Raising a lower bound a few operators at a time: one C≡C bond of ethynol with its C1–C2 bond stretched to 1.35 Å

Ethynol (C₂H₂O, SMILES C#CO, with its heavy atoms numbered from the left), with its C1–C2 bond stretched from 1.20 to 1.35 Å. It lies in the xy plane. We keep 6 electrons in 6 atom-centred combinations of RHF/cc-pVDZ orbitals, and freeze the other 16. They are 1 = sp(C1→C2), 2 = sp(C2→C1), 3 = p(C1), 4 = p(C2), 5 = pz(C1), 6 = pz(C2).

Let a_p and b_p remove an up and a down electron from orbital p, and E_pq = a_p†a_q + b_p†b_q. Then H = Σ h_pq E_pq + ½ Σ (pq|rs) (E_pq E_rs − δ_qr E_ps) is defined by these rounded integrals, with h_pq = h_qp and (pq|rs) = (qp|rs) = (rs|pq). Any others are set to zero. That can drop small repulsion integrals, apart from their mean field, which we add to h. With that and the rounding, this H is only a model of the active space. Energies are in millihartree.
h11 = −2905, h22 = −2972, h33 = −2471, h44 = −2508, h55 = −2464, h66 = −2478, h12 = −605, h13 = −3, h14 = 4, h23 = 3, h24 = −2, h34 = −129, h56 = −143
(11|11) = 849, (11|22) = 561, (11|33) = 617, (11|44) = 418, (11|55) = 611, (11|66) = 416, (22|22) = 852, (22|33) = 408, (22|44) = 641, (22|55) = 407, (22|66) = 640, (33|33) = 592, (33|44) = 335, (33|55) = 528, (33|66) = 325, (44|44) = 624, (44|55) = 325, (44|66) = 558, (55|55) = 582, (55|66) = 333, (66|66) = 621
(12|12) = 12, (13|13) = 84, (14|14) = 4, (15|15) = 83, (16|16) = 4, (23|23) = 3, (24|24) = 97, (25|25) = 4, (26|26) = 96, (34|34) = 7, (35|35) = 30, (46|46) = 32, (56|56) = 7
(11|12) = −4, (11|14) = −2, (11|34) = −3, (22|12) = −2, (22|24) = −2, (22|34) = −4, (33|12) = −11, (33|34) = −9, (33|56) = −6, (44|12) = −7, (44|34) = −11, (44|56) = −9, (55|12) = −10, (55|34) = −9, (55|56) = −6, (66|12) = −8, (66|34) = −10, (66|56) = −9
(12|34) = 6, (12|56) = 6, (13|14) = 8, (13|23) = 5, (13|24) = 27, (14|23) = 3, (14|24) = 7, (15|16) = 8, (15|25) = 5, (15|26) = 27, (16|25) = 3, (16|26) = 7, (23|24) = 7, (25|26) = 8, (34|56) = 5, (35|46) = 4

E₀ is the lowest energy of this finite-basis H for 6 electrons with total spin 0. ⟨H⟩ is linear in the moments γ_pq = ⟨E_pq⟩ and Γ(pq|rs) = ⟨E_pq E_rs⟩ − δ_qr γ_ps, the spin-free one- and two-electron reduced density matrices (RDMs). As H is real, we can take the state to be real, with γ_pq = γ_qp and Γ(pq|rs) = Γ(rs|pq) = Γ(qp|sr). Minimizing ⟨H⟩ over all values of the moments that meet a chosen set of necessary conditions is a semidefinite program, and gives a lower bound (the variational 2-RDM method, or bootstrap).

Our operators are the excitations E_pq, the triplet excitations M_pq = √6 b_p†a_q, the singlet pairs S_pq = b_q a_p + b_p a_q, the triplet pairs T_pq = √6 a_q a_p, the hole pairs S† and T†, and c_p = √2 a_p and c†. The square roots only clear fractions. Averaging a state over all directions of its spin leaves γ and Γ unchanged, so we always do so, for trial states too. Then γ and Γ determine the averages of our operators' products. Normal ordering gives
⟨E_pq†E_rs⟩ = δ_pr γ_qs + Γ(qp|rs)
⟨M_pq†M_rs⟩ = 3δ_pr γ_qs − Γ(qp|rs) − 2Γ(qs|rp)
⟨S_pq†S_rs⟩ = Γ(pr|qs) + Γ(ps|qr)
For holes, add 2δ_pq w_rs + 2δ_rs w_pq − δ_ps w_rq − δ_rq w_ps to each Γ(pq|rs), where w = δ − γ.

The N-representability conditions that we impose are:
- Sum rules, two for the number of electrons and one for the total spin: Σ γ_pp = 6, Σ_r Γ(pq|rr) = 5γ_pq and Σ_r Γ(pr|rq) = −γ_pq.
- Box bounds: 0 ≤ γ_pp ≤ 2, 0 ≤ Γ(pp|qq) ≤ 4, and any other γ is within ±1 and Γ within ±2.
- ⟨A†A⟩ ≥ 0 for each single operator A above.
- The square O†O has ⟨O†O⟩ ≥ 0 for every real combination O of the operators in a chosen basis, so that their moment matrix ⟨A†B⟩ is positive semidefinite. It has a block for each type of operator, and the constant 1 counts as type E. Complete blocks give the P (S, T), Q (S†, T†) and G (E, M) conditions.

This H is small enough to diagonalize, so we do that first. To make a trial state, we take the main kets of the exact lowest state, and optimize and round their amplitudes. This trial state, which we don't normalize, gives an upper bound. In its kets, pq creates the singlet pair a_p†b_q† + a_q†b_p†, and pp creates a_p†b_p†.
ψ = 50|22 34 56⟩ + 49|12 34 56⟩ + 47|11 34 56⟩ + 47|22 34 55⟩ + 44|12 34 55⟩ + 43|12 44 55⟩ + 43|22 33 56⟩ + 40|12 33 56⟩ + 40|22 44 55⟩ + 37|11 44 55⟩ + 36|11 44 56⟩ + 36|12 33 66⟩ + 36|12 44 56⟩ + 34|11 34 66⟩ + 34|12 34 66⟩ + 33|22 33 66⟩ + 31|11 33 66⟩ + 30|11 34 55⟩ + 28|11 33 56⟩ + 28|22 33 55⟩ + 26|22 44 56⟩ + 25|22 34 66⟩ + 21|12 33 55⟩ + 19|11 44 66⟩ + 15|12 44 66⟩ + 12|11 33 55⟩ + 9|22 44 66⟩ + 5|14 25 36⟩ + 5|16 23 45⟩ + 5|22 35 46⟩ + 4|11 35 46⟩ + 4|13 24 55⟩ − 3|11 22 34⟩ + 3|13 24 66⟩ + 3|15 26 33⟩ + 3|15 26 44⟩ − 2|11 22 56⟩ − |12 33 44⟩ − |12 55 66⟩
Its energy is U ≈ −10562.373, and its correlation energy, counted from the determinant of its most occupied natural orbitals, is 105. The orbitals hold 0.96, 1.04, 1.01, 0.99, 1.09 and 0.91 electrons. By the gap we mean U minus the lower bound, and by a gain or loss a rise or fall of the lower bound. We also solve with complete blocks beforehand, and use that bound and E₀ to judge our progress and decide when to stop.

We start with the operators that come nearest to annihilating ψ, those whose ⟨A†A⟩ in ψ is under 0.2 times its average over all states with this number and spin:
Block T: T12, T34, T56
Block T†: T12†, T34†, T56†
The bound is then −14074.

At each step we look for single operators or small groups that would rule out the current minimizer, and shortlist them, mainly by cheap estimates that use ψ. We try each candidate by solving again, and keep the one that raises the bound most per operator. Those that we show or work through are picked afterwards: the winner, and a sample that favours large gains and violations. Choices are made before rounding, and ties or very near ties are broken arbitrarily. Gains, losses and computed bounds follow from the rounded gaps, so a very small gain or loss shows as zero. Moments, matrix entries, weights and other diagnostics are each rounded from unrounded values, so they can disagree in the last digits, or show as zero when small. Numbers are computed in floating point unless they are called proved. Proved bounds are rounded outwards, and the windows between them come from the printed numbers, as do percentages. By the minimizer we mean the optimal moments, taken near their analytic centre if they aren't unique.

The dual solution is a certificate: it writes ⟨H⟩ as the bound plus nonnegative terms, such as weighted squares. A term's slack is its value in ψ, so the slacks add up to the gap and show where the bound, or ψ, falls short. In a tight certificate, an operator's square can therefore have a large weight only if the operator nearly annihilates ψ. A certificate's split into squares isn't unique, so squares that we quote in different places can come from different splits.

Step 1. The gap is 3512. We try 33 candidates, and show 4.
Terms with most slack, taking at most one from each block: 97(2 + Γ(24|24)) has 194; 96(2 + Γ(26|26)) has 192.
The off-diagonal moments that lower the minimizer's energy most, relative to ψ, are Γ(24|24) = −2 (0.00 in ψ; coefficient 97 in ⟨H⟩, counting every term with this moment), Γ(26|26) = −2 (0.00 in ψ; coefficient 96 in ⟨H⟩) and Γ(13|13) = −2 (0.00 in ψ; coefficient 84 in ⟨H⟩).
Gains from some candidates: M12 and M56 → 102; M15, M16 and M25 → 95; M23 and M41 → 112; S22 and S44 → 194.
A larger group can help where its members can't. So when progress is slow, we may also add many of a block's operators at once, and repeatedly drop those that the certificate needs least. Of the groups along the way that are small enough for one step (never over 14) and keep over 15% of the gain that the pruning starts with, we take the one that gains most per operator. Blocks that are hardly violated or lack fewer than four operators are left out. A dash means that the operators added gain too little to be worth pruning, or that pruning left no such group.
block | lowest eigenvalue if complete | missing operators | gain from all | group left by pruning | its gain | per operator
E | −16 | 37 | 3416 | 1, E11, E33, E55 | 830 | 208
M | −23 | 36 | 2969 | M11, M12, M13, M14, M15, M16, M21, M25, M31, M32, M41, M51, M52, M61 | 1386 | 99
S | −20 | 21 | 2246 | S11, S12, S22, S33, S34, S44, S55, S56, S66 | 1377 | 153
S† | −21 | 21 | 2394 | S11†, S22†, S33†, S44†, S55†, S66† | 926 | 154
T | −7.7 | 12 | 673 | T13, T14, T15, T16, T23, T24, T25, T26, T35, T36, T45, T46 | 673 | 56
T† | −3.7 | 12 | 648 | T13†, T14†, T15†, T16†, T23†, T24†, T25†, T26†, T35†, T36†, T45†, T46† | 648 | 54
c | −2.0 | 6 | 20 | – | – | –
We keep the constant, E11, E33 and E55.

Step 2. The gap is 2682. We try 31 candidates, and show 11.
(a) The minimizer has Γ(33|34) = 2 (0.47 in ψ; coefficient −18 in ⟨H⟩), Γ(34|43) = −1 (0.63 in ψ; coefficient 7 in ⟨H⟩), γ33 = 1, γ34 = 1, γ44 = 1 and Γ(33|33) = 0. For O = E34 − 0.8 E33,
⟨O†O⟩ = [γ44 + Γ(34|43)] + 0.64[γ33 + Γ(33|33)] − 1.6[γ34 + Γ(33|34)] = 0.00 + 0.64 − 4.80 = −4.16, against 0.26 in ψ.
Adding E34 would constrain γ34, Γ(33|34), Γ(34|55) and Γ(11|34), whose box-bound terms have slack 22 + 15 + 10 + 6 = 53. It gains 37.
(b) The minimizer has Γ(15|26) = −2 (0.01 in ψ; coefficient 54 in ⟨H⟩), Γ(26|26) = −2 (0.00 in ψ; coefficient 96 in ⟨H⟩), Γ(15|62) = −2 (−0.47 in ψ; coefficient 54 in ⟨H⟩), γ11 = 1, γ22 = 1, γ66 = 1, Γ(15|51) = −1 and Γ(26|62) = −1. For O = E26 + E51 + E62,
⟨O†O⟩ = [γ66 + Γ(26|62)] + [γ11 + Γ(15|51)] + [γ22 + Γ(26|62)] + 2Γ(15|26) + 2Γ(26|26) + 2Γ(15|62) = 0.00 + 0.00 + 0.00 − 4.00 − 4.00 − 4.00 = −12.00, against 0.4 in ψ.
Adding E26, E51 and E62 would constrain Γ(26|26), Γ(15|26) and Γ(15|62), whose box-bound terms have slack 192 + 108 + 83 = 383. They gain 420, though none of them helps alone.
Gains from other candidates: E24 → 4; M13, M14 and M23 → 94; S22 and S44 → 194; S22 and S66 → 192; S22† and S44† → 194; S22† and S66† → 192; T23 → 0; T24 → 0; T13† → 0.
We keep E26, E51 and E62. To see why E51 and E62 go together, note that E51|12 34 56⟩ = −E62|22 34 55⟩. These kets have amplitudes 49 and 47 in ψ, so they cancel in E51 + E62. Its square averages to 0.027 in ψ, against 0.41 for E51 alone. The new certificate has E62 in the square of E26 + 0.93 E62 + 0.56 E51, with weight 52, and its cross terms with E62 supply all of the coefficient 96 of Γ(26|26) in ⟨H⟩.

Step 3. The gap is 2262. We try 31 candidates, and show 12.
(a) The minimizer has Γ(22|55) = 1.67 (1.18 in ψ), Γ(22|22) = 0 (0.50 in ψ), Γ(55|55) = 0 (0.46 in ψ), γ22 = 1 and γ55 = 1. For O = E22 − E55,
⟨O†O⟩ = [γ22 + Γ(22|22)] + [γ55 + Γ(55|55)] − 2Γ(22|55) = 1.00 + 1.00 − 3.34 = −1.34, against 0.73 in ψ.
Adding E22 gains 20.
(b) The minimizer has Γ(15|15) = −2 (−0.01 in ψ; coefficient 83 in ⟨H⟩), γ11 = 1 and Γ(15|51) = −1. For O = E15 + E51,
⟨O†O⟩ = [γ55 + Γ(15|51)] + [γ11 + Γ(15|51)] + 2Γ(15|15) = 0.00 + 0.00 − 4.00 = −4.00, against 0.95 in ψ.
Adding E15 would constrain Γ(15|15), whose box-bound term has slack 166. It gains 118.
(c) The minimizer has Γ(33|34) = 2 (0.47 in ψ; coefficient −18 in ⟨H⟩), Γ(34|43) = −1 (0.63 in ψ; coefficient 7 in ⟨H⟩), γ33 = 1, γ34 = 1, γ44 = 1 and Γ(33|33) = 0. For O = E34 − 0.8 E33,
⟨O†O⟩ = [γ44 + Γ(34|43)] + 0.64[γ33 + Γ(33|33)] − 1.6[γ34 + Γ(33|34)] = 0.00 + 0.64 − 4.80 = −4.16, against 0.26 in ψ.
Adding E34 would constrain γ34, Γ(33|34), Γ(34|55) and Γ(11|34), whose box-bound terms have slack 22 + 15 + 10 + 6 = 53. It gains 36.
Gains from other candidates: E12 → 22; E16 and E25 → 133; E41 → 12; E65 → 24; E66 → 1; M13, M14 and M23 → 94; S22 and S44 → 194; S22† and S44† → 194; T23 → 0.
We keep E15, which moves an electron from pz(C1) to sp(C1→C2). The new certificate has E15 in the square of E51 + 0.9 E15 + 0.32 E26 + 0.23 E62, with weight 46, and its cross terms with E15 supply 27 of the coefficient 54 of Γ(15|62) in ⟨H⟩.

Step 4. The gap is 2144. We try 31 candidates, and show 5.
Terms with most slack: 97(2 + Γ(24|24)) has 194; the square of E55 + 0.99 E11 + 0.93 E33 − 2.92 with weight 217 has 169.
Off the diagonal, the energy is lowered most by Γ(24|24) = −2 (0.00 in ψ; coefficient 97 in ⟨H⟩), Γ(26|26) = −1.84 (0.00 in ψ; coefficient 96 in ⟨H⟩), Γ(13|13) = −2 (0.00 in ψ; coefficient 84 in ⟨H⟩) and Γ(15|15) = −1.84 (−0.01 in ψ; coefficient 83 in ⟨H⟩).
Gains from some candidates: E13 → 6; E16 and E25 → 154; M13, M14 and M23 → 84; M13 and M31 → 112; S22 and S44 → 190.
We again try pruning whole blocks.
block | lowest eigenvalue if complete | missing operators | gain from all | group left by pruning | its gain | per operator
E | −16 | 29 | 2048 | E12, E13, E21, E22, E24, E31, E34, E42, E43, E56, E65 | 1315 | 120
M | −20 | 36 | 1965 | M23, M24, M25, M26, M32, M42, M62 | 366 | 52
S | −20 | 21 | 1464 | S11, S12, S22, S33, S34, S44, S55, S56, S66 | 1040 | 116
S† | −22 | 21 | 1629 | S11†, S22†, S33†, S44†, S66† | 520 | 104
T | −7.3 | 12 | 273 | T13, T14, T15, T16, T23, T24, T25, T26, T35, T36, T45, T46 | 273 | 23
T† | −4.2 | 12 | 264 | T13†, T14†, T15†, T16†, T23†, T24†, T25†, T26†, T35†, T36†, T45†, T46† | 264 | 22
c | −2.0 | 6 | 20 | – | – | –
We keep E12, E13, E21, E22, E24, E31, E34, E42, E43, E56 and E65.

Step 5. The gap is 829. We try 29 candidates, and show 8.
Slack in each block or other part of the certificate, leaving out any that rounds to zero: box bounds 570, single operators 77, E 181, T 1.
Terms with most slack: 32(2 + Γ(46|46)) has 64; 30(2 + Γ(35|35)) has 60; the square of E42 + 0.99 E24 − 0.82 E31 − 0.81 E13 + … with weight 19 has 60.
(a) The minimizer has Γ(46|46) = −2 (0.00 in ψ; coefficient 32 in ⟨H⟩), γ44 = 1, γ66 = 1, Γ(44|44) = 0 and Γ(66|66) = 0. For O = S44† + S66†,
⟨O†O⟩ = [4 − 4γ44 + 2Γ(44|44)] + [4 − 4γ66 + 2Γ(66|66)] + 4Γ(46|46) = 0.00 + 0.00 − 8.00 = −8.00, against 1.7 in ψ.
Adding S44† and S66† would constrain Γ(46|46), whose box-bound term has slack 64. They gain 64.
(b) The minimizer has Γ(14|24) = −2 (0.00 in ψ; coefficient 14 in ⟨H⟩), Γ(13|41) = −2 (−0.44 in ψ; coefficient 16 in ⟨H⟩), γ11 = 1.00, Γ(13|24) = −0.64, Γ(13|31) = −0.36, Γ(14|41) = −0.54 and Γ(24|42) = −0.35. For O = E41 + 0.8 E24 + 0.8 E31,
⟨O†O⟩ = [γ11 + Γ(14|41)] + 0.64[γ44 + Γ(24|42)] + 0.64[γ11 + Γ(13|31)] + 1.6Γ(14|24) + 1.6Γ(13|41) + 1.28Γ(13|24) = 0.46 + 0.42 + 0.41 − 3.20 − 3.20 − 0.82 = −5.93, against 0.39 in ψ.
Adding E41 would constrain Γ(13|14), Γ(14|24), Γ(13|41), γ12 and 2 more, whose box-bound terms have slack 32 + 28 + 25 + 9 + 14 = 108. It gains 98.
Gains from other candidates: E14 → 85; E52 → 85; E61 → 90; E66 → 55; S44 and S66 → 64; S12†, S44† and S66† → 118.
We keep E41, which moves an electron from sp(C1→C2) to p(C2). The operator E41 + E31 puts an electron into the bonding combination of p(C2) and p(C1), φ4 + φ3 (where φ_p is orbital p), which already holds 1.93 electrons. So its square averages to only 0.076 in ψ, against 0.52 for E41 alone. The new certificate has E41 in the square of E13 + E31 + 0.88 E41 + 0.87 E24 + …, with weight 9.1, and its cross terms with E41 supply all of the coefficient 16 of Γ(13|41) in ⟨H⟩.

Step 6. The gap is 731. We try 30 candidates, and show 11.
(a) The minimizer has Γ(15|16) = −2 (−0.01 in ψ; coefficient 16 in ⟨H⟩), Γ(15|61) = −2 (−0.44 in ψ; coefficient 16 in ⟨H⟩), Γ(15|15) = −0.89 (−0.01 in ψ; coefficient 83 in ⟨H⟩), γ11 = 1.00, γ55 = 1, Γ(15|51) = −0.11 and Γ(16|61) = −1.00. For O = E61 + 0.7 E15 + 0.7 E51,
⟨O†O⟩ = [γ11 + Γ(16|61)] + 0.49[γ55 + Γ(15|51)] + 0.49[γ11 + Γ(15|51)] + 1.4Γ(15|16) + 1.4Γ(15|61) + 0.98Γ(15|15) = 0.00 + 0.44 + 0.44 − 2.80 − 2.80 − 0.87 = −5.59, against 0.39 in ψ.
Adding E61 would constrain Γ(15|16), Γ(16|26), Γ(15|61), γ12 and Γ(16|62), whose box-bound terms have slack 32 + 28 + 25 + 9 + 6 = 100. It gains 93.
(b) The minimizer has Γ(16|26) = −2 (0.00 in ψ; coefficient 14 in ⟨H⟩), Γ(25|26) = −2 (−0.01 in ψ; coefficient 16 in ⟨H⟩), Γ(16|52) = −2 (−0.44 in ψ; coefficient 6 in ⟨H⟩), γ22 = 1.00, γ66 = 1, Γ(25|52) = −1 and Γ(26|62) = −0.14. For O = E52 + E61 + 0.9 E26,
⟨O†O⟩ = [γ22 + Γ(25|52)] + [γ11 + Γ(16|61)] + 0.81[γ66 + Γ(26|62)] + 2Γ(16|52) + 1.8Γ(25|26) + 1.8Γ(16|26) = 0.00 + 0.00 + 0.70 − 4.00 − 3.60 − 3.60 = −10.50, against 0.5 in ψ.
Adding E52 and E61 would constrain Γ(25|26), Γ(15|16), Γ(16|26), Γ(15|61) and 5 more, whose box-bound terms have slack 32 + 32 + 28 + 25 + 69 = 186. They gain 188, and separately they gain 81 and 93.
(c) The minimizer has Γ(46|46) = −2 (0.00 in ψ; coefficient 32 in ⟨H⟩), γ44 = 1, Γ(44|44) = 0 and Γ(66|66) = 0. For O = S44† + S66†,
⟨O†O⟩ = [4 − 4γ44 + 2Γ(44|44)] + [4 − 4γ66 + 2Γ(66|66)] + 4Γ(46|46) = 0.00 + 0.00 − 8.00 = −8.00, against 1.7 in ψ.
Adding S44† and S66† would constrain Γ(46|46), whose box-bound term has slack 64. They gain 64.
Gains from other candidates: E16 → 81; E16 and E25 → 160; E25 → 65; E32 → 87; E44 → 60; E52 → 81; M46 and M64 → 48; S44 and S66 → 64.
We keep E52 and E61. The operator E61 + 1.1 E51 puts an electron into the bonding combination of pz(C2) and pz(C1), φ6 + 1.1φ5, which already holds 1.93 electrons. So its square averages to only 0.080 in ψ, against 0.55 for E61 alone. The new certificate has E61 in the square of E61 + 0.94 E15 + 0.94 E51 + 0.82 E26 + …, with weight 8.5, and its cross terms with E61 supply all of the coefficient 16 of Γ(15|61) in ⟨H⟩.

Step 7. The gap is 543. We try 30 candidates.
Slack by part: box bounds 297, single operators 68, E 177, T 1.
Terms with most slack: 32(2 + Γ(46|46)) has 64; 30(2 + Γ(35|35)) has 60.
Off the diagonal, the energy is lowered most by Γ(24|24) = −0.87 (0.00 in ψ; coefficient 97 in ⟨H⟩), Γ(26|26) = −0.76 (0.00 in ψ; coefficient 96 in ⟨H⟩), Γ(46|46) = −2 (0.00 in ψ; coefficient 32 in ⟨H⟩) and Γ(15|15) = −0.73 (−0.01 in ψ; coefficient 83 in ⟨H⟩).
As a check, we then solve for each operator not yet in block E, with these gains: E14 → 35; E16 → 34; E23 → 64; E25 → 35; E32 → 104; E35 → 0; E36 → 0; E44 → 59; E45 → 0; E46 → 0; E53 → 0; E54 → 0; E63 → 0; E64 → 0; E66 → 59.
The same check in blocks T and T† gives only gains that round to zero.
The best of these is also the best of our candidates. We keep E32, which moves an electron from sp(C2→C1) to p(C1). The operator E32 − E31 takes an electron from the antibonding combination of sp(C2→C1) and sp(C1→C2), φ2 − φ1, which holds only 0.020 electrons. So its square averages to only 0.027 in ψ, against 0.55 for E32 alone. The new certificate has E32 in the square of E32 − 0.83 E31 + 0.19 E42 + 0.18 E24 + …, with weight 38, and its cross terms with E32 supply all of the coefficient 14 of Γ(23|42) in ⟨H⟩.

Step 8. The gap is 439. We try 28 candidates, and show 10.
(a) The minimizer has Γ(35|35) = −2 (0.00 in ψ; coefficient 30 in ⟨H⟩), γ33 = 1, γ55 = 1, Γ(33|33) = 0.33 and Γ(55|55) = 0.33. For O = S33† + S55†,
⟨O†O⟩ = [4 − 4γ33 + 2Γ(33|33)] + [4 − 4γ55 + 2Γ(55|55)] + 4Γ(35|35) = 0.66 + 0.66 − 8.00 = −6.68, against 1.2 in ψ.
Adding S33† and S55† would constrain Γ(35|35), whose box-bound term has slack 60. They gain 49.
(b) The minimizer has Γ(46|46) = −2 (0.00 in ψ; coefficient 32 in ⟨H⟩), γ44 = 1, γ66 = 1, Γ(44|66) = 1.19 and Γ(46|64) = −1. For O = M46 − M64,
⟨O†O⟩ = [3γ66 − 2Γ(44|66) − Γ(46|64)] + [3γ44 − 2Γ(44|66) − Γ(46|64)] + 6Γ(46|46) = 1.62 + 1.62 − 12.00 = −8.76, against 3.4 in ψ.
Adding M46 and M64 would constrain Γ(46|46), whose box-bound term has slack 64. They gain 47.
(c) The minimizer has Γ(25|25) = −2 (0.00 in ψ; coefficient 4 in ⟨H⟩), γ22 = 1.02 and Γ(25|52) = −0.70. For O = E25 + E52,
⟨O†O⟩ = [γ55 + Γ(25|52)] + [γ22 + Γ(25|52)] + 2Γ(25|25) = 0.30 + 0.32 − 4.00 = −3.38, against 1.0 in ψ.
Adding E25 would constrain Γ(25|25) and γ56, whose box-bound terms have slack 8 + 7 = 15. It gains 38.
Gains from other candidates: E14 → 38; E16 → 37; E23 → 37; E44 → 60; E66 → 60; S44 and S66 → 64; S44† and S66† → 64.
We keep E44, which counts the electrons in p(C2).

Step 9. The gap is 379. We try 27 candidates, and show 8.
Slack by part: box bounds 182, single operators 23, E 172, T 1, T† 1.
Terms with most slack: 32(2 + Γ(46|46)) has 64; 30(2 + Γ(35|35)) has 60; the square of E42 + 0.99 E24 − 0.77 E31 − 0.74 E13 + … with weight 20 has 54.
(a) The minimizer has Γ(16|16) = −2 (0.00 in ψ; coefficient 4 in ⟨H⟩), γ11 = 0.98, γ66 = 0.95 and Γ(16|61) = −0.33. For O = E16 + E61,
⟨O†O⟩ = [γ66 + Γ(16|61)] + [γ11 + Γ(16|61)] + 2Γ(16|16) = 0.62 + 0.65 − 4.00 = −2.73, against 1.0 in ψ.
Adding E16 would constrain Γ(16|16), whose box-bound term has slack 8. It gains 33.
(b) The minimizer has Γ(14|14) = −2 (0.00 in ψ; coefficient 4 in ⟨H⟩), γ44 = 1.02 and Γ(14|41) = −0.72. For O = E14 + E41,
⟨O†O⟩ = [γ44 + Γ(14|41)] + [γ11 + Γ(14|41)] + 2Γ(14|14) = 0.30 + 0.26 − 4.00 = −3.44, against 1.1 in ψ.
Adding E14 would constrain Γ(14|14), whose box-bound term has slack 8. It gains 35.
(c) The minimizer has Γ(25|25) = −2 (0.00 in ψ; coefficient 4 in ⟨H⟩), γ22 = 1.02, γ55 = 1.05 and Γ(25|52) = −0.75. For O = E25 + E52,
⟨O†O⟩ = [γ55 + Γ(25|52)] + [γ22 + Γ(25|52)] + 2Γ(25|25) = 0.30 + 0.27 − 4.00 = −3.43, against 1.0 in ψ.
Adding E25 would constrain Γ(25|25), whose box-bound term has slack 8. It gains 33.
Gains from other candidates: E23 → 33; E46 and E64 → 61; M46 and M64 → 42; S44 and S66 → 56; S33† and S55† → 52.
We keep E14, which moves an electron from p(C2) to sp(C1→C2). The operator E14 + E24 puts an electron into the bonding combination of sp(C1→C2) and sp(C2→C1), φ1 + φ2, which already holds 1.98 electrons. So its square averages to only 0.026 in ψ, against 0.55 for E14 alone. The new certificate has E14 in the square of E14 − 0.88 E13 + 0.71 E42 + 0.62 E24 + 0.11 E41 + …, with weight 18, and its cross terms with E14 supply all of the coefficient 4 of Γ(14|14) in ⟨H⟩.

Step 10. The gap is 344. We try 20 candidates, and show 7.
(a) The minimizer has Γ(46|46) = −2 (0.00 in ψ; coefficient 32 in ⟨H⟩), γ44 = 1.00, γ66 = 0.94, Γ(44|44) = 0.24 and Γ(66|66) = 0.20. For O = S44† + S66†,
⟨O†O⟩ = [4 − 4γ44 + 2Γ(44|44)] + [4 − 4γ66 + 2Γ(66|66)] + 4Γ(46|46) = 0.48 + 0.64 − 8.00 = −6.88, against 1.7 in ψ.
Adding S44† and S66† would constrain Γ(46|46), whose box-bound term has slack 64. They gain 55.
(b) The minimizer has Γ(35|35) = −2 (0.00 in ψ; coefficient 30 in ⟨H⟩), γ33 = 1.00, γ55 = 1.06, Γ(33|33) = 0.23 and Γ(55|55) = 0.31. For O = S33† + S55†,
⟨O†O⟩ = [4 − 4γ33 + 2Γ(33|33)] + [4 − 4γ55 + 2Γ(55|55)] + 4Γ(35|35) = 0.46 + 0.38 − 8.00 = −7.16, against 1.2 in ψ.
Adding S33† and S55† would constrain Γ(35|35), whose box-bound term has slack 60. They gain 53.
(c) The minimizer has Γ(16|16) = −2 (0.00 in ψ; coefficient 4 in ⟨H⟩), γ11 = 0.97 and Γ(16|61) = −0.65. For O = E16 + E61,
⟨O†O⟩ = [γ66 + Γ(16|61)] + [γ11 + Γ(16|61)] + 2Γ(16|16) = 0.29 + 0.32 − 4.00 = −3.39, against 1.0 in ψ.
Adding E16 would constrain Γ(16|16), whose box-bound term has slack 8. It gains 48.
Gains from other candidates: E23 → 24; E25 → 32; M46 and M64 → 42; S44 and S66 → 57.
We keep E16, which moves an electron from pz(C2) to sp(C1→C2). The operator E16 + E26 puts an electron into the bonding combination of sp(C1→C2) and sp(C2→C1), φ1 + φ2, which already holds 1.98 electrons. So its square averages to only 0.023 in ψ, against 0.50 for E16 alone. The new certificate has E16 in the square of E16 + 0.76 E26 − 0.53 E15 + 0.05 E61 + …, with weight 37, and its cross terms with E16 supply all of the coefficient 4 of Γ(16|16) in ⟨H⟩.

Step 11. The gap is 295.7. We try 18 candidates, and show 6.
(a) The minimizer has Γ(35|35) = −2 (0.00 in ψ; coefficient 30 in ⟨H⟩), γ33 = 0.99, γ55 = 1.06, Γ(33|33) = 0.22 and Γ(55|55) = 0.29. For O = S33† + S55†,
⟨O†O⟩ = [4 − 4γ33 + 2Γ(33|33)] + [4 − 4γ55 + 2Γ(55|55)] + 4Γ(35|35) = 0.48 + 0.34 − 8.00 = −7.18, against 1.2 in ψ.
Adding S33† and S55† would constrain Γ(35|35), whose box-bound term has slack 60. They gain 52.4.
(b) The minimizer has Γ(35|46) = −2 (0.00 in ψ; coefficient 8 in ⟨H⟩), Γ(46|46) = −2 (0.00 in ψ; coefficient 32 in ⟨H⟩), Γ(35|64) = −2 (−0.48 in ψ; coefficient 8 in ⟨H⟩), γ44 = 1.01, γ66 = 0.94, Γ(35|53) = −0.82 and Γ(46|64) = −0.90. For O = E46 + E53 + E64,
⟨O†O⟩ = [γ66 + Γ(46|64)] + [γ33 + Γ(35|53)] + [γ44 + Γ(46|64)] + 2Γ(35|46) + 2Γ(46|46) + 2Γ(35|64) = 0.04 + 0.17 + 0.11 − 4.00 − 4.00 − 4.00 = −11.68, against 0.5 in ψ.
Adding E46, E53 and E64 would constrain Γ(46|46), Γ(35|64) and Γ(35|46), whose box-bound terms have slack 64 + 12 + 8 = 84. They gain 92.9, though none of them helps alone.
Gains from other candidates: E23 → 15.4; E25 → 16.8; S44 and S66 → 56.9; S44† and S66† → 55.4.
We keep E46, E53 and E64. The new certificate has E64 in the square of E46 + 0.98 E64 + 0.25 E53 + …, with weight 16, and its cross terms with E64 supply all of the coefficient 32 of Γ(46|46) in ⟨H⟩.

Step 12. The gap is 202.8. We try 19 candidates, and show 9.
Slack by part: box bounds 74, single operators 10, E 117, T 1, T† 1.
Terms with most slack: 30(2 + Γ(35|35)) has 60; the square of E11 + 0.88 E33 + 0.87 E55 − 2.74 + … with weight 309 has 28.
(a) The minimizer has Γ(35|35) = −2 (0.00 in ψ; coefficient 30 in ⟨H⟩), γ33 = 1.00, γ55 = 1.07, Γ(33|33) = 0.24 and Γ(55|55) = 0.32. For O = S33† + S55†,
⟨O†O⟩ = [4 − 4γ33 + 2Γ(33|33)] + [4 − 4γ55 + 2Γ(55|55)] + 4Γ(35|35) = 0.48 + 0.36 − 8.00 = −7.16, against 1.2 in ψ.
Adding S33† and S55† gains 52.4.
(b) The minimizer has Γ(23|23) = −2 (0.00 in ψ; coefficient 3 in ⟨H⟩), Γ(25|25) = −2 (0.00 in ψ; coefficient 4 in ⟨H⟩) and Γ(22|22) = 0.41. For O = S22 + S33 + S55,
⟨O†O⟩ = 2Γ(22|22) + 2Γ(33|33) + 2Γ(55|55) + 4Γ(23|23) + 4Γ(25|25) + 4Γ(35|35) = 0.82 + 0.48 + 0.64 − 8.00 − 8.00 − 8.00 = −22.06, against 2.6 in ψ.
Adding S22, S33 and S55 gains 63.5.
(c) The minimizer has Γ(35|53) = −0.81. For O = E35 + E53,
⟨O†O⟩ = [γ55 + Γ(35|53)] + [γ33 + Γ(35|53)] + 2Γ(35|35) = 0.26 + 0.19 − 4.00 = −3.55, against 1.0 in ψ.
Adding E35 gains 52.4.
Gains from other candidates: E36 → 0.0; E45 → 0.0; E54 → 0.0; M35 and M53 → 39.9; S33 and S55 → 50.1; S22†, S33† and S55† → 66.2.
We keep E35, which moves an electron from pz(C1) to p(C1).

If a square averages to −v at the minimizer, forcing it up to zero should raise the bound by about kv²/2, where k is its stiffness. A new operator often gains more than that, since it allows other squares too. One extra solve gives the stiffness of every square: 1/k = gᵀ(∇²Φ)⁻¹g, where g is the gradient of that average with respect to the independent moments, and Φ = −μ Σ log det is the interior-point solver's barrier, summed over the blocks and scalar inequalities, at the central path's point with μ = gap/200. These estimates can be a poor guide, so we leave them out at steps where box bounds account for much of the gap.

Step 13. The gap is 150.4. We try 16 candidates, and show 9.
Terms with most slack: the square of E11 + 0.93 E33 + 0.92 E55 − 2.88 + … with weight 296 has 30; 4.0(2 + Γ(25|25)) has 8.
Off the diagonal, the energy is lowered most by Γ(35|35) = −1.03 (0.00 in ψ; coefficient 30 in ⟨H⟩), Γ(46|46) = −0.86 (0.00 in ψ; coefficient 32 in ⟨H⟩), Γ(26|26) = −0.18 (0.00 in ψ; coefficient 96 in ⟨H⟩) and Γ(24|24) = −0.17 (0.00 in ψ; coefficient 97 in ⟨H⟩).
add | lowest eigenvector of the enlarged matrix | eigenvalue −v | eigenvector's square in ψ | k | kv²/2 | gain
E23 | 0.7 E23 + 0.7 E32 + 0.2 E13 + 0.1 E41 + … | −1.7 | 0.21 | 15 | 22 | 16.9
E25 | 0.7 E25 + 0.7 E52 + 0.2 E15 − 0.1 E26 + … | −1.7 | 0.20 | 24 | 35 | 18.2
E36 | 0.7 E36 − 0.4 E35 + 0.4 E46 − 0.3 E53 + … | −0.48 | 0.18 | 0.61 | 0.1 | 0.0
E45 | 0.7 E45 − 0.5 E46 + 0.4 E35 − 0.3 E64 + … | −0.43 | 0.21 | 0.60 | 0.1 | 0.0
E54 | 0.7 E54 − 0.4 E53 + 0.4 E64 − 0.3 E35 + … | −0.49 | 0.18 | 0.61 | 0.1 | 0.0
M25, M52 | 0.7 M52 − 0.7 M25 | −4.6 | 1.4 | 2.6 | 28 | 6.2
S22, S33, S55 | 0.6 S22 + 0.6 S33 + 0.5 S55 | −6.1 | 0.89 | 3.9 | 73 | 13.6
S22†, S33†, S55† | 0.6 S22† + 0.6 S55† + 0.5 S33† | −6.3 | 0.69 | 3.9 | 77 | 15.3
S22†, S55† | 0.7 S55† + 0.7 S22† | −3.5 | 0.68 | 5.7 | 35 | 7.1
We keep E25, which moves an electron from pz(C1) to sp(C2→C1). Note that E15|22 34 56⟩ = −E25|12 34 56⟩. These kets have amplitudes 50 and 49 in ψ, so they cancel in E15 + E25. Its square averages to 0.024 in ψ, against 0.55 for E15 alone. The new certificate has E25 in the square of E15 + 0.7 E61 + 0.67 E25 + 0.05 E52 + …, with weight 59, and its cross terms with E25 supply all of the coefficient 4 of Γ(25|25) in ⟨H⟩.

In tables, O combines the new operators, and perhaps some already in the basis, so that its square has a negative average at the minimizer.

Steps 14 and 15, showing only what we keep:
step | gap | add | O | ⟨O†O⟩ | in ψ | gain
14 | 132.2 | E23 | E23 + E32 | −3.0 | 1.1 | 20.2
15 | 112.0 | M33, M34, M43 | M33 − M34 + M43 | −2.9 | 0.45 | 16.5

Step 16. The gap is 95.5. We try 47 candidates, and show 4.
Slack by part: E 93, M 1, T 1, T† 1.
Off the diagonal, the energy is lowered most by Γ(46|46) = −0.95 (0.00 in ψ; coefficient 32 in ⟨H⟩), Γ(35|35) = −0.96 (0.00 in ψ; coefficient 30 in ⟨H⟩) and Γ(26|26) = −0.09 (0.00 in ψ; coefficient 96 in ⟨H⟩).
Gains from some candidates: E36 → 0.0; M12 → 2.4; M21 → 2.6; M65 and M66 → 0.1.
We again try pruning whole blocks.
block | lowest eigenvalue if complete | missing operators | gain from all | group left by pruning | its gain | per operator
E | −0.87 | 5 | 16.2 | E45, E54, E66 | 12.7 | 4.2
M | −3.6 | 33 | 77.0 | M11, M12, M21 | 21.7 | 7.2
S | −1.7 | 21 | 65.5 | S11, S12, S13, S15, S23, S24, S25, S26, S55, S56, S66 | 26.3 | 2.4
S† | −1.7 | 21 | 66.9 | S12†, S15†, S16†, S22†, S26†, S55†, S56†, S66† | 20.4 | 2.6
T | −0.52 | 12 | 0.3 | – | – | –
T† | −0.51 | 12 | 0.3 | – | – | –
We keep M11, M12 and M21.

Step 17. The gap is 73.8. We try 29 candidates, and show 4.
Gains from some candidates: E45 → 0.0; M46 and M64 → 0.0; M56 → 2.8; S44 and S66 → 0.1.
We again try pruning whole blocks.
block | lowest eigenvalue if complete | missing operators | gain from all | group left by pruning | its gain | per operator
E | −0.85 | 5 | 15.6 | E36, E63, E66 | 13.7 | 4.6
M | −3.4 | 30 | 55.3 | M55, M56, M65 | 21.2 | 7.1
S | −1.7 | 21 | 44.9 | S11, S33, S34, S35, S36, S44, S45, S46, S55, S56, S66 | 32.6 | 3.0
S† | −1.7 | 21 | 46.4 | S22†, S33†, S34†, S35†, S36†, S44†, S45†, S46†, S55†, S56†, S66† | 32.4 | 2.9
T | −0.50 | 12 | 0.5 | – | – | –
T† | −0.50 | 12 | 0.4 | – | – | –
We keep M55, M56 and M65.

Steps 18 to 20, showing only what we keep:
step | gap | add | O | ⟨O†O⟩ | in ψ | gain
18 | 52.6 | S33†, S55† | S33† + S55† | −1.3 | 1.2 | 5.9
19 | 46.7 | E36, E45, E54, E63 | E46 + E64 + 0.3 E36 − 0.3 E45 + 0.3 E54 − 0.3 E63 | −0.65 | 0.18 | 18.9
20 | 27.76 | M22 | M21 − 0.9 M12 + 0.8 M11 − 0.8 M22 | −0.14 | 0.051 | 1.92

With 48 operators added, the bound is −10588.21 and the gap is 25.84. We stop here to keep the program small.

To judge what completing one block would gain, we can add up kv²/2 over the negative eigenvectors that it would have at the last minimizer:
block | lowest eigenvalue | Σ kv²/2 | gain
E | 0 | 0 | 0.00
M | −0.55 | 7.7 | 10.21
S | −0.51 | 4.8 | 14.12
S† | −0.51 | 5.3 | 15.27
T | −0.089 | 1.3 | 2.04
T† | −0.088 | 1.1 | 2.07
Completing every block, which gives all of P, Q and G, would leave a gap of 6.80. Adding the T1 and T2 conditions as well, ⟨O†O + OO†⟩ ≥ 0 for every cubic O, would leave 2.500.

A cheaper search takes the candidate with the highest score per operator at each step, without trying the others. Let −v be the lowest eigenvalue that the candidate's block would have at the minimizer, and s the average in ψ of that eigenvector's square. To offset the factors √6, we divide the violations in blocks M, T and T† by 3 before comparing them. From the same start, each score picks up to 19 operators, and stops sooner if it finds no candidate that fits. These are its picks, and the gap after each:
By the violation v: S11, S22, S44 and S66 → 3022; S33 → 2834; S55 → 2586; S12 → 2483; S34 → 2318; S56 → 2135; S14 → 2128; S24 → 2113; S13 → 2083; S23 → 2016; S36, S45 and S46 → 1946; S35 → 1658; S15 → 1657; S16 → 1646.
By the relative violation v/(v + s): T23† → 3512; T24† → 3492; T14† → 3488; T13† → 3451; T13 → 3438; T23 → 3353; T14 → 3334; T24 → 3328; S15 and S25 → 3319; S26 → 3259; S16 → 3175; S46 → 3175; S36 → 3175; S45 → 3153; S35 → 3142; S14† and S24† → 3135; S23† → 3104.
By their product v²/(v + s): S11†, S22†, S33† and S55† → 3080; S12† → 3034; S44† → 2790; S66† → 2485; S56† → 2336; S34† → 2193; S14† → 2181; S24† → 2163; S13† → 2104; S23† → 2017; S15†, S16† and S26† → 1946; S25† → 1477; S35† → 1477; S36† → 1461.
The search above, which also added many operators at once and pruned them, left 829 after 19 operators.

The sum-of-squares certificate for the conditions that we chose, rounded to rational numbers and verified in exact arithmetic, proves E₀ ≥ −10588.22. These are some of its main squares:
weight | operator | slack
525 | E11 + 0.57 E33 + 0.52 E55 − 2.51 + … | 1.1
245 | E22 − 0.45 E21 + 0.39 E12 − 0.96 + … | 0.4
171 | E33 + 0.63 E55 + 0.31 E44 − 1.97 + … | 0.7
130 | E42 − 0.58 E41 + 0.37 E24 + 0.31 E31 + … | 1.3
129 | E62 − 0.58 E61 + 0.37 E26 + 0.32 E51 + … | 1.2
37 | M11 + 0.95 M21 − 0.83 M12 + 0.51 M55 + … | 0.3

With the trial state, we have proved −10588.22 ≤ E₀ ≤ −10562.37, a window of 25.85, or 25% of ψ's correlation energy. Our earlier diagonalization gave E₀ ≈ −10564.04, so the lower bound is off by 24.18 and the upper by 1.67.